Order of two Bloch levels at Γ in a square lattice with plane group p4mm

A particle in the infinite continuum has H = −∇² + V, with

V = C₁ + 0.8 C₂
C₁ = cos x + cos y
C₂ = cos 2x cos 2y

Lengths are in units of a/2π and energies of (2πħ/a)²/2m, for a square of side a. Reciprocal vectors G = (h, j) have integer entries, and |G|² = h² + j².

At Bloch vector k = (0, 0), sector A is even under (x, y) → (x, −y), and odd under (−x, y). Sector B is even under (−x, y), and odd under (−y, −x). Bound their lowest levels, E_A and E_B, and Δ = E_B − E_A.

Bounds are rounded outwards (lower ones down, upper ones up). Percentages and bounds on Δ come from the printed numbers.

Term by term V ≥ −(1×2 + 0.8×1) = −2.8, and subdividing the cell proves V ≥ v = −1.96.

Sector A has symmetrized waves of kinetic energy 1, 2, 4, …, of which nine are needed.

function | kinetic energy t | mean square
f₁ = sin x | 1 | 1/2
f₂ = sin x cos y | 2 | 1/4
f₃ = sin 2x | 4 | 1/2
f₄ = sin 2x cos y | 5 | 1/4
f₅ = sin x cos 2y | 5 | 1/4
f₆ = sin 3x cos y | 10 | 1/4
f₇ = sin x cos 3y | 10 | 1/4
f₈ = sin 3x cos 2y | 13 | 1/4
f₉ = sin 3x cos 3y | 18 | 1/4

C₁f₁ = f₂ + (1/2) f₃
C₂f₁ = −(1/2) f₅ + (1/2) f₈
Vf₁ = f₂ + 0.5 f₃ − 0.4 f₅ + 0.4 f₈
C₁f₂ = (1/2) f₁ + (1/2) f₄ + (1/2) f₅
C₂f₂ = −(1/4) f₂ + (1/4) f₆ − (1/4) f₇ + (1/4) f₉
Vf₂ = 0.5 f₁ − 0.2 f₂ + 0.5 f₄ + 0.5 f₅ + 0.2 f₆ − 0.2 f₇ + 0.2 f₉

So f₁ has energy θ = 1, and squared couplings (after normalization) w₂ = 1²/2 = 0.5, w₃ = 0.5² = 0.25, w₅ = 0.4²/2 = 0.08 and w₈ = 0.4²/2 = 0.08. Orthogonal to f₁ and f₂, H ≥ t + v ≥ 4 − 1.96 = 2.04. So E = 0.35 is a lower bound if the Schur complement of H − E on f₁ and f₂ is nonnegative. Each other function lowers that by at most the product of its couplings over t + v − E, which leaves 1/2 × [[a, b], [b, c]], with
a = 0.65 − 0.25/1.69 − 0.08/2.69 − 0.08/10.69 ≥ 0.464
c = 0.725 − 0.25/2.69 − 0.04/7.69 − 0.02/15.69 ≥ 0.625
|b| = |0.5 + 0.1/2.69| ≤ 0.538
As a > 0 and ac ≥ b², E_A ≥ 0.35. From above, f₁ + u f₂ has energy (1 + u + 0.9 u²)/(1 + 0.5 u²), and u = −0.82 gives E_A ≤ 0.59.

Sector B starts at t = 1, 4, 5, …, of which six are needed.

function | t | mean square
g₁ = cos x − cos y | 1 | 1
g₂ = cos 2x − cos 2y | 4 | 1
g₃ = cos 2x cos y − cos x cos 2y | 5 | 1/2
g₄ = cos 3x − cos 3y | 9 | 1
g₅ = cos 3x cos 2y − cos 2x cos 3y | 13 | 1/2
g₆ = cos 4x cos 2y − cos 2x cos 4y | 20 | 1/2

C₁g₁ = (1/2) g₂
C₂g₁ = −(1/2) g₃ + (1/2) g₅
Vg₁ = 0.5 g₂ − 0.4 g₃ + 0.4 g₅
C₁g₂ = (1/2) g₁ + g₃ + (1/2) g₄
C₂g₂ = −(1/2) g₂ + (1/2) g₆
Vg₂ = 0.5 g₁ − 0.4 g₂ + g₃ + 0.5 g₄ + 0.4 g₆

Here θ = 1, and w₂ = 0.5² = 0.25, w₃ = 0.4²/2 = 0.08 and w₅ = 0.4²/2 = 0.08. Keeping g₁ and g₂, with E = 0.817 below 5 − 1.96:
a = 0.183 − 0.08/2.223 − 0.08/10.223 ≥ 0.1391
c = 2.783 − 0.5/2.223 − 0.25/6.223 − 0.08/17.223 ≥ 2.5132
|b| = |0.5 + 0.2/2.223| ≤ 0.59
As a > 0 and ac ≥ b², E_B ≥ 0.817. From above, g₁ + u g₂ has energy (1 + u + 3.6 u²)/(1 + u²), and u = −0.19 gives E_B ≤ 0.908.

So far 0.227 ≤ Δ ≤ 0.558, which already puts A lower. Now let P project on a sector's n functions of least kinetic energy, listed above or not. Ritz's upper bound ignores the rest. Schur's lower bound keeps the couplings to them, but lowers V to −1.96 among them. Aronszajn's lowers W = V + 1.96 ≥ 0 to WP(PWP)⁻¹PW, and also bounds the second level, which Temple's inequality needs.

sector | n | Ritz (upper) | Schur | Aronszajn | Temple | (upper − best lower)/splitting | time
A | 1 | 1.00 | −0.37 | −0.15 | −5.62 | 279% | 3 ms
A | 3 | 0.54 | 0.38 | 0.41 | 0.24 | 32% | 3 ms
A | 7 | 0.4531 | 0.4434 | 0.4436 | 0.3951 | 2.3% | 3 ms
A | 17 | 0.444691 | 0.444640 | 0.444641 | 0.443996 | 0.012% | 4 ms
A | 40 | 0.44464399 | 0.44464397 | 0.44464397 | 0.44464374 | 4.9×10⁻⁶% | 5 ms
B | 1 | 1.00 | 0.76 | 0.78 | 0.68 | 53% | 3 ms
B | 3 | 0.866 | 0.854 | 0.855 | 0.825 | 2.7% | 3 ms
B | 7 | 0.85691 | 0.85656 | 0.85657 | 0.85457 | 0.083% | 3 ms
B | 16 | 0.85659148 | 0.85659093 | 0.85659093 | 0.85658314 | 0.00013% | 3 ms

Hence 0.41194694 ≤ Δ ≤ 0.41194751, and A is lower. Among all the levels at this k (uncertified), E_A is shared by bands 2 and 3 and E_B is band 4.

First-order perturbation theory gives Δ = 0, missing the splitting. Second order gives 1 − 0.5/1 − 0.25/3 − 0.08/4 − 0.08/12 ≈ 0.390 for A, which is provably too low, by about 13% of |Δ|. For B it gives 1 − 0.25/3 − 0.08/4 − 0.08/12 ≈ 0.890, which is provably too high, by about 8.1% of |Δ|.

Against E_B ≈ 0.8565910 (from a more precise calculation), at n = 7 the Ritz value, 0.8569092, is 0.0003182 too high and the Schur bound, 0.8565681, is 0.0000229 too low. The omitted part of the state has mean kinetic energy 20 and mean potential −0.8 (uncertified), where the bound assumes −1.96. Giving every omitted function the least of their kinetic energies, 17, makes the Schur bound 0.8564940, which multiplies its error by 4.2. Using the floor −2.8 instead makes the Schur bound 0.8565505, which multiplies its error by 1.8.